The three lowest ³S levels of C⁴⁺, with the nucleus screened at κ = 0.15

Two electrons move in continuous space around a fixed nucleus of charge 6. In atomic units,
H = p₁²/2 + p₂²/2 − 6exp(−0.15r₁)/r₁ − 6exp(−0.15r₂)/r₂ + 1/r₁₂.
The ³S sector has L = 0, even parity and antisymmetry in the positions of 1 and 2. Its continuum starts at E∞, the screened 1s energy of C⁵⁺. Enclose its lowest levels E₁ ≤ E₂ ≤ E₃, relative to the binding energies Bₖ = E∞ − Eₖ, taking the bound on E₄ from a homotopy.

Bounds and the final ranges are rounded outwards (lower ends down, upper ends up), but Ritz values along the path to the nearest. Gaps, shortfalls and margins come from the printed numbers, unless stated otherwise.

The start. Dropping 1/r₁₂ leaves H(0), two electrons in −6exp(−0.15r)/r. Counting nodes in interval arithmetic gives −17.116602982 ≤ E∞ ≤ −17.116602981. Every other orbital lies above −3.7, and twice that exceeds E∞, so below E∞ one electron stays in 1s. Screening raises a level by between 0 and 0.9:
orbital | Coulomb | screened ≥ | Coulomb + 0.9
2s | −4.50000 | −3.66395 | −3.60000
3s | −2.00000 | −1.23587 | −1.10000
4s | −1.12500 | −0.45013 | −0.22500
5s | −0.72000 | −0.14492 | 0.18000
6s | −0.50000 | −0.02939 | 0.40000
There is no 7s level below −0.006.
Adding E∞, the lowest ³S levels of H(0) are at least −20.7806 (1s2s), −18.3525 (1s3s), −17.5668 (1s4s), −17.2616 (1s5s), −17.1460 (1s6s) and −17.1227 (all the rest).

The homotopy. H(t) = H(0) + t/r₁₂ increases with t, so a lower bound on a level holds for all later t. Each step picks a t at which level j is still under the known bound ρ on level j + 1, and bounds level j by Temple's inequality, Eⱼ ≥ ⟨H⟩ − σ²/(ρ − ⟨H⟩), for a function of 87 terms with variance σ². It starts from H(0)'s level 6, and rounds each bound down:
t | known | ⟨H(t)⟩ | σ² | new
0.245 | E₆ ≥ −17.1227 | −17.12324 | 4.99e-7 | E₅ ≥ −17.1242
0.84 | E₅ ≥ −17.1242 | −17.12762 | 1.10e-5 | E₄ ≥ −17.1309
So the index falls from 6 to 4.

The lowest Ritz values along the path, in the homotopy's space of 87 terms, with – for those above E∞:
t | E₁ | E₂ | E₃ | E₄ | E₅
0 | −20.7805 | −18.3525 | −17.5667 | −17.2615 | −17.1460
0.25 | −20.5030 | −18.2177 | −17.4918 | −17.2181 | −17.1228
0.5 | −20.2317 | −18.0872 | −17.4201 | −17.1776 | –
0.75 | −19.9665 | −17.9612 | −17.3518 | −17.1402 | –
1 | −19.7076 | −17.8397 | −17.2870 | – | –

Temple and Lehmann. Take the bound on E₄ as ρ = −17.1309. No level lies between E₃ and ρ, so (H − E₃)(H + 17.1309) ≥ 0. Any ψ with ⟨H⟩ < −17.1309 and variance σ² then gives E₃ ≥ ⟨H⟩ − σ²/(−17.1309 − ⟨H⟩). Temple's bound uses the third Rayleigh–Ritz function, and Lehmann's the function that maximizes the right-hand side, among
ψ = P(Ω) exp(−6r₁ − 1.2r₂) + P(Ω − 2) exp(−9r₁ − 9r₂) − (1 ↔ 2),
where each P(n) is any polynomial of degree n in r₁, r₂, r₁₂ (absent for n < 0). The table gives the Ritz upper bound, that function's variance, the two lower bounds, and the gap from Lehmann to Ritz.
Ω | terms | Ritz | σ² | Temple | Lehmann | gap/B₃ | seconds
1 | 4 | 1.47 | 180 | – | – | – | 0.03
2 | 10 | −16.30 | 50.2 | – | – | – | 0.05
3 | 21 | −17.284 | 0.0135 | −17.373 | −17.303 | 0.11 | 0.1
4 | 38 | −17.2855 | 0.0601 | −17.68 | −17.2934 | 0.046 | 0.3
5 | 63 | −17.28692 | 1.83e-4 | −17.2881 | −17.28727 | 0.0021 | 0.6
6 | 97 | −17.286945 | 5.59e-4 | −17.2906 | −17.287042 | 5.7e-4 | 1
7 | 142 | −17.2869525 | 9.80e-6 | −17.287016 | −17.286964 | 6.8e-5 | 3
8 | 199 | −17.2869527 | 4.71e-6 | −17.286983 | −17.2869545 | 1.1e-5 | 6
Up to Ω = 2 the Ritz value exceeds −17.1309, so no lower bound is given. At Ω = 3, by the unrounded values, Lehmann gives up about 4.9e-5 in ⟨H⟩ to cut σ² from 0.0135 to 0.00283. Interval arithmetic certifies −17.2869545 ≤ E₃ ≤ −17.2869527, and the upper bound gives the scale B₃ ≈ 0.1703.

A certificate of 10 terms:
ψ = (1 − 5.83r₂ − 0.15r₁₂ + 5.63r₂² + 0.0889r₁₂² − 1.25r₂³ − 0.0186r₁₂³ + 0.00153r₂r₁₂³) exp(−6r₁ − 1.2r₂) + (0.925r₂ + 4.65r₂²) exp(−9r₁ − 9r₂) − (1 ↔ 2)
has ⟨H⟩ ≈ −17.2845 and σ² ≈ 0.00246. Subtracting 0.00246/0.1536 gives E₃ ≥ −17.301, which is 0.082 B₃ short of the upper bound. Refitting without each term in turn, with unrounded coefficients, multiplies the shortfall by 12, 36, 2.4, 39, 1.6, 42, 1.2, 1.1, 2.0, 1.6.

Where the slack in E₃ is. By quadrature, each range of the larger distance holds these shares of the Ritz function's probability and variance:
max(r₁, r₂) | probability at Ω = 6 | σ² at Ω = 3 | σ² at Ω = 6
below 0.08 | < 0.1% | 9.8% | 33.1%
0.08 to 0.7 | 1.3% | 72.0% | 55.2%
0.7 to 5 | 40.1% | 14.7% | 9.0%
5 to 10 | 58.0% | 3.3% | 2.3%
above 10 | 0.6% | 0.2% | 0.4%

Level 2. The lower bound on E₃, rounded down, now serves as ρ = −17.287, with
ψ = P(Ω) exp(−6r₁ − 1.7r₂) + P(Ω − 2) exp(−9r₁ − 9r₂) − (1 ↔ 2).
Ω | terms | Ritz | σ² | Temple | Lehmann | gap/B₂ | seconds
1 | 4 | −16.53 | 67.3 | – | – | – | 0.03
2 | 10 | −17.83893 | 0.00722 | −17.853 | −17.8463 | 0.010 | 0.05
3 | 21 | −17.83944 | 0.0116 | −17.861 | −17.8416 | 0.0030 | 0.2
4 | 38 | −17.83972 | 2.35e-4 | −17.84015 | −17.83994 | 3.0e-4 | 0.3
5 | 63 | −17.839723 | 7.13e-5 | −17.83986 | −17.839770 | 6.5e-5 | 0.8
6 | 97 | −17.8397240 | 1.56e-5 | −17.839753 | −17.8397338 | 1.4e-5 | 2
7 | 142 | −17.8397240 | 2.44e-6 | −17.8397285 | −17.8397253 | 1.8e-6 | 4
Up to Ω = 1 the Ritz value exceeds −17.287, so no lower bound is given. So −17.8397253 ≤ E₂ ≤ −17.8397240, and the upper bound gives the scale B₂ ≈ 0.7231.

A certificate of 9 terms:
ψ = (1 − 4.4r₂ − 0.15r₁₂ + 2.8r₂² + 0.033r₁r₂ − 0.035r₁r₁₂ + 0.076r₁₂² − 0.0095r₁₂³) exp(−6r₁ − 1.7r₂) + (1.3r₂r₁₂) exp(−9r₁ − 9r₂) − (1 ↔ 2)
has ⟨H⟩ ≈ −17.83882 and σ² ≈ 0.00276. Subtracting 0.00276/0.55182 gives E₂ ≥ −17.8439, which is 0.0058 B₂ short of the upper bound. Refitted without each term in turn, the shortfall grows by factors of 220, 400, 4.5, 470, 1.1, 1.1, 2.3, 1.3, 2.1.

What mattered for E₂. With the space at Ω = 6 restricted in one way at a time, the unrounded bounds lie this far from the unrounded Ritz value at Ω = 7, in units of B₂:
restriction | terms | Ritz above | Lehmann below
full space | 97 | 5.5e-8 | 1.3e-5
without exp(−9r₁ − 9r₂) | 84 | 5.6e-7 | 8.8e-5
no r₁₂ in P | 34 | 5.1e-4 | 0.013
even powers of r₁₂ in P | 58 | 4.8e-5 | 0.0059
P linear in r₁₂ | 59 | 6.7e-6 | 0.0011
P quadratic in r₁₂ | 76 | 2.8e-7 | 7.7e-5

Level 1. The lower bound on E₂, rounded down, now serves as ρ = −17.84, with
ψ = P(Ω) exp(−6r₁ − 3.2r₂) + P(Ω − 2) exp(−9r₁ − 9r₂) − (1 ↔ 2).
Ω | terms | Ritz | σ² | Temple | Lehmann | gap/B₁ | seconds
0 | 1 | −17.1 | 149 | – | – | – | 0.02
1 | 4 | −19.64 | 2.51 | −21.1 | −19.88 | 0.093 | 0.02
2 | 10 | −19.7053 | 0.124 | −19.772 | −19.7112 | 0.0023 | 0.04
3 | 21 | −19.70756 | 0.00628 | −19.7110 | −19.70775 | 7.3e-5 | 0.1
4 | 38 | −19.7076276 | 8.58e-5 | −19.707674 | −19.707642 | 5.6e-6 | 0.2
6 | 97 | −19.70762832 | 2.56e-6 | −19.7076297 | −19.70762897 | 2.5e-7 | 2
Up to Ω = 0 the Ritz value exceeds −17.84, so no lower bound is given. At Ω = 2, by the unrounded values, Lehmann gives up about 0.0056 in ⟨H⟩ to cut σ² from 0.124 to 0.0212. So −19.70762897 ≤ E₁ ≤ −19.70762832, and the upper bound gives the scale B₁ ≈ 2.591.

A certificate of 8 terms:
ψ = (1 + 2.8r₁ + 0.36r₁₂ + 6.6r₂² − 4.1r₁r₂ + 0.95r₁r₁₂ + 0.96r₁r₂² + 0.26r₂⁴) exp(−6r₁ − 3.2r₂) − (1 ↔ 2)
has ⟨H⟩ ≈ −19.70702 and σ² ≈ 0.00561. Subtracting 0.00561/1.86702 gives E₁ ≥ −19.7101, which is 9.5e-4 B₁ short of the upper bound. Refitted without each term in turn, the shortfall grows by factors of 17, 14, 14, 91, 12, 4.2, 4.2, 1.4.

Uncertified moments of three trial functions for E₁, where a cusp is the mean logarithmic slope of ψ at contact:
function | Ritz, Ω = 2 | Lehmann, Ω = 2 | Ritz, Ω = 6
⟨r₁⟩ = ⟨r₂⟩ | 0.6751 | 0.6577 | 0.6820
⟨r₁₂⟩ | 1.141 | 1.108 | 1.154
⟨1/r₁₂⟩ | 1.028 | 1.057 | 1.023
cusp in r₁ (Kato's value: −6) | −5.979 | −5.997 | −6.000

What the starting level buys:
start at t = 0 | steps in t | E₄ ≥ | margin over E₃'s upper bound, in B₃
E₄ ≥ −17.2616 | none | −17.2616 | 0.15
E₅ ≥ −17.146 | 0.69 | −17.152 | 0.79
E₆ ≥ −17.1227 | 0.245, 0.84 | −17.1309 | 0.92

What follows. One unit of energy is about 27.211 eV, and the approximate values come from the lower ends. The last 2 columns show how far each lower bound falls short of the best upper one, divided by that level's scale.
k | Bₖ | ≈ Bₖ in eV | H(0) | Lehmann
1 | 2.59102533 to 2.59102599 | 70.5 | 0.41 | 2.5e-7
2 | 0.7231210 to 0.7231224 | 19.7 | 0.71 | 1.8e-6
3 | 0.1703497 to 0.1703516 | 4.64 | 1.6 | 1.1e-5
Any fourth ³S level is bound by at most 0.015.